Free energy of the Ising antiferromagnet on the Cairo pentagonal lattice with two types of bond

The infinite Cairo pentagonal lattice has sites A to F in each cell (x,y). With a bare letter meaning cell 0, the bonds of type 1 are the translates of A–B, A–E(0,−1), B–C(1,0), B–D, B–F(0,−1), C–E, D–E and E–F(−1,0); those of type 2 are the translates of A–C and D–F. Each site has a spin + or −, and δᵢⱼ is 1 for equal spins and 0 otherwise. The Boltzmann weight has a factor (1/2)^δᵢⱼ for each bond of type 1 and (1/3)^δᵢⱼ for each bond of type 2. Up to a shift of the energy's zero, that is H = −ΣJσᵢσⱼ with βJ₁ = −0.347 and βJ₂ = −0.549. Z sums these weights on a box of N sites with free boundaries. Bound p = lim (ln Z)/N, which is −βf per site.

Bounds are rounded outwards (lower ones down, upper ones up). Gaps and percentages come from the printed numbers.

Take the uniform product state. By Gibbs–Bogoliubov, p is at least any state's entropy plus its mean log weight, here ln 2 + (2/3) ln(1/2) + (1/6) ln(1/3), so p ≥ 0.0479.

Order the sites by y, then x, then letter, and write the weight as a product of one factor W per site, which depends on that site and on a few earlier ones, its shield. Summing over the last site turns its W into a number R(shield), and so on backwards, so each site multiplies Z by between min R and max R. Moving a positive factor from some sites in one W to their translates in another leaves p unchanged, and can make R more even. Each site is numbered 0, and its shield 1, 2, … is the first k of its list, but always includes those before the semicolon, with which it interacts.
A: E(0,−1); B(−1,0), F(0,−1), F(−1,0), E(1,−1), F(1,−1), E(2,−1), E(−1,0), F(2,−1), F(−2,0)
B: A, F(0,−1); E(1,−1), F(−1,0), F(1,−1), B(−1,0), E(2,−1), F(2,−1), E(−1,0), E(3,−1)
C: A, B(−1,0); F(−1,0), B, E(−1,0), E(1,−1), F(1,−1), F(−2,0), E(2,−1), E(−2,0)
D: B; F(−1,0), C, E(1,−1), F(1,−1), E(−1,0), E(2,−1), F(2,−1), F(−2,0), E(−2,0)
E: D, C, F(−1,0); E(−1,0), B, F(−2,0), E(1,−1), F(1,−1), E(−2,0), E(2,−1)
F: D; E, B, E(1,−1), F(1,−1), F(−1,0), E(2,−1), E(−1,0), F(2,−1), F(−2,0)
Shield states are listed up to reversing all spins.

With nothing moved, only the sites that interact with site 0 matter.
A: W = (1/2)^δ₀₁, and R = 1/2 + 1 = 3/2 always.
B: W = (1/2)^(δ₀₁ + δ₀₂), so R(++) = 1/4 + 1 = 5/4, R(+−) = 2×1/2 = 1.
C: W = (1/2)^δ₀₂ · (1/3)^δ₀₁, so R(++) = 1/6 + 1 = 7/6, R(+−) = 1/3 + 1/2 = 5/6.
D: W = (1/2)^δ₀₁, and R = 1/2 + 1 = 3/2 always.
E: W = (1/2)^(δ₀₁ + δ₀₂ + δ₀₃), so R(+++) = 1/8 + 1 = 9/8, R(++−) = R(+−+) = R(+−−) = 1/4 + 1/2 = 3/4.
F: W = (1/3)^δ₀₁, and R = 1/3 + 1 = 4/3 always.
Hence 3/2 × 1 × 5/6 × 3/2 × 3/4 × 4/3 ≤ e^(6p) ≤ 3/2 × 5/4 × 7/6 × 3/2 × 9/8 × 4/3, and 0.104 ≤ p ≤ 0.266.

At k = 2, move factors from 1,2 of C to 0,2 of A.
A: W = (1/2)^δ₀₁ · (4/3)^δ₀₂, so R(++) = 2/3 + 1 = 5/3, R(+−) = 1/2 + 4/3 = 11/6.
B: W = (1/2)^(δ₀₁ + δ₀₂), so R(++) = 1/4 + 1 = 5/4, R(+−) = 2×1/2 = 1.
C: W = (1/2)^δ₀₂ · (1/3)^δ₀₁ · (3/4)^δ₁₂, so R(++) = 1/8 + 3/4 = 7/8, R(+−) = 1/3 + 1/2 = 5/6.
D: W = (1/2)^δ₀₁, and R = 1/2 + 1 = 3/2 always.
E: W = (1/2)^(δ₀₁ + δ₀₂ + δ₀₃), so R(+++) = 1/8 + 1 = 9/8, R(++−) = R(+−+) = R(+−−) = 1/4 + 1/2 = 3/4.
F: W = (1/3)^δ₀₁, and R = 1/3 + 1 = 4/3 always.
Hence 5/3 × 1 × 5/6 × 3/2 × 3/4 × 4/3 ≤ e^(6p) ≤ 11/6 × 5/4 × 7/8 × 3/2 × 9/8 × 4/3, and 0.122 ≤ p ≤ 0.252.

At k = 3, move factors from 1,2 of A to 3,0 of B; 1,3 of A to 2,0 of F; 1,2 of B to 0,3 of A; 2,3 of B to 3,0 of E; 1,2 of C to 0,2 of A; 2,3 of E to 0,3 of C; 1,2 of E to 0,3 of D; 1,3 of E to 0,2 of D and 1,2 of F to 1,0 of E.
A: W = (1/2)^δ₀₁ · (11/10)^δ₁₂ · (14/13)^δ₁₃ · (5/4)^δ₀₃ · (4/3)^δ₀₂, so R(+++) = 77/78 + 77/65 = 847/390, R(++−) = 11/15 + 11/8 = 253/120, R(+−+) = 35/52 + 56/39 = 329/156, R(+−−) = 1/2 + 5/3 = 13/6.
B: W = (1/2)^(δ₀₁ + δ₀₂) · (10/11)^δ₀₃ · (4/5)^δ₁₂ · (32/33)^δ₂₃, so R(+++) = 64/363 + 128/165 = 576/605, R(++−) = 1/5 + 8/11 = 51/55, R(+−+) = 5/11 + 1/2 = 21/22, R(+−−) = 16/33 + 160/363 = 112/121.
C: W = (1/2)^δ₀₂ · (1/3)^δ₀₁ · (3/4)^δ₁₂ · (11/9)^δ₀₃, so R(+++) = 11/72 + 3/4 = 65/72, R(++−) = 1/8 + 11/12 = 25/24, R(+−+) = 11/27 + 1/2 = 49/54, R(+−−) = 1/3 + 11/18 = 17/18.
D: W = (1/2)^δ₀₁ · (11/9)^δ₀₃ · (6/5)^δ₀₂, so R(+++) = 11/15 + 1 = 26/15, R(++−) = 3/5 + 11/9 = 82/45, R(+−+) = 11/18 + 6/5 = 163/90, R(+−−) = 1/2 + 22/15 = 59/30.
E: W = (1/2)^(δ₀₁ + δ₀₂ + δ₀₃) · (33/32)^δ₀₃ · (9/11)^(δ₁₂ + δ₂₃) · (5/6)^δ₁₃ · (26/25)^δ₀₁, so R(+++) = 0.07479 + 0.55785 ≈ 0.6326, R(++−) = 0.2127 + 0.4219 = 0.6346, R(+−+) = 0.2234 + 0.4167 = 0.6401, R(+−−) = 0.4255 + 0.2109 = 0.6364.
F: W = (1/3)^δ₀₁ · (13/14)^δ₀₂ · (25/26)^δ₁₂, so R(+++) = R(++−) = 0.2976 + 0.9615 ≈ 1.259, R(+−+) = R(+−−) = 0.333 + 0.929 = 1.262.
Hence, rounding outwards, 253/120 × 112/121 × 65/72 × 26/15 × 0.6326 × 1.259 ≤ e^(6p) ≤ 847/390 × 21/22 × 25/24 × 59/30 × 0.6402 × 1.262, and 0.148 ≤ p ≤ 0.206.

Next, arbitrary moved factors are optimized for each side separately, the lower one by a local search. The upper bound is then the Markov entropy decomposition, which replaces the entropy per site by that of a site given its shield. Gaps are relative to Δ = p − 0.0479, the gain over uniformly random states, which is 0.123 at the midpoint of the best bounds.
k | shield states | p ≥ | p ≤ | gap/Δ | time
1 | 11 | 0.104 | 0.266 | 132% | 0.06 s
2 | 14 | 0.125 | 0.230 | 85% | 0.09 s
3 | 24 | 0.157 | 0.187 | 24% | 0.1 s
4 | 48 | 0.1657 | 0.1752 | 7.7% | 0.1 s
6 | 192 | 0.1700 | 0.1713 | 1.1% | 0.1 s
8 | 768 | 0.17049 | 0.17083 | 0.28% | 0.9 s
10 | 3,072 | 0.170635 | 0.170684 | 0.040% | 22 s

The Bethe approximation, 0.1744, lies 3.0% of Δ above the best upper bound. At k = 6, the upper bound is 0.266 with nothing moved, no better with one-site factors, 0.1714 with pairs, no better with triples and 0.1713 with four-site factors, as with all factors.

The local distribution that attains the k = 10 upper bound has, uncertified, ⟨δᵢⱼ⟩ = 0.348 on type 1 and ⟨δᵢⱼ⟩ = 0.258 on type 2, against 0.500 and 0.500 in the product state. With the weight (1/3)^(δᵢⱼ) changed to w^(δᵢⱼ), w = 20/63 gives p ≤ 0.166568 and w = 7/20 gives p ≤ 0.174952. As p is convex in ln w, with slope (1/3)⟨δᵢⱼ⟩ on type 2, chords to p ≥ 0.170635 prove 0.250 ≤ ⟨δᵢⱼ⟩ ≤ 0.266, averaged over bonds of type 2.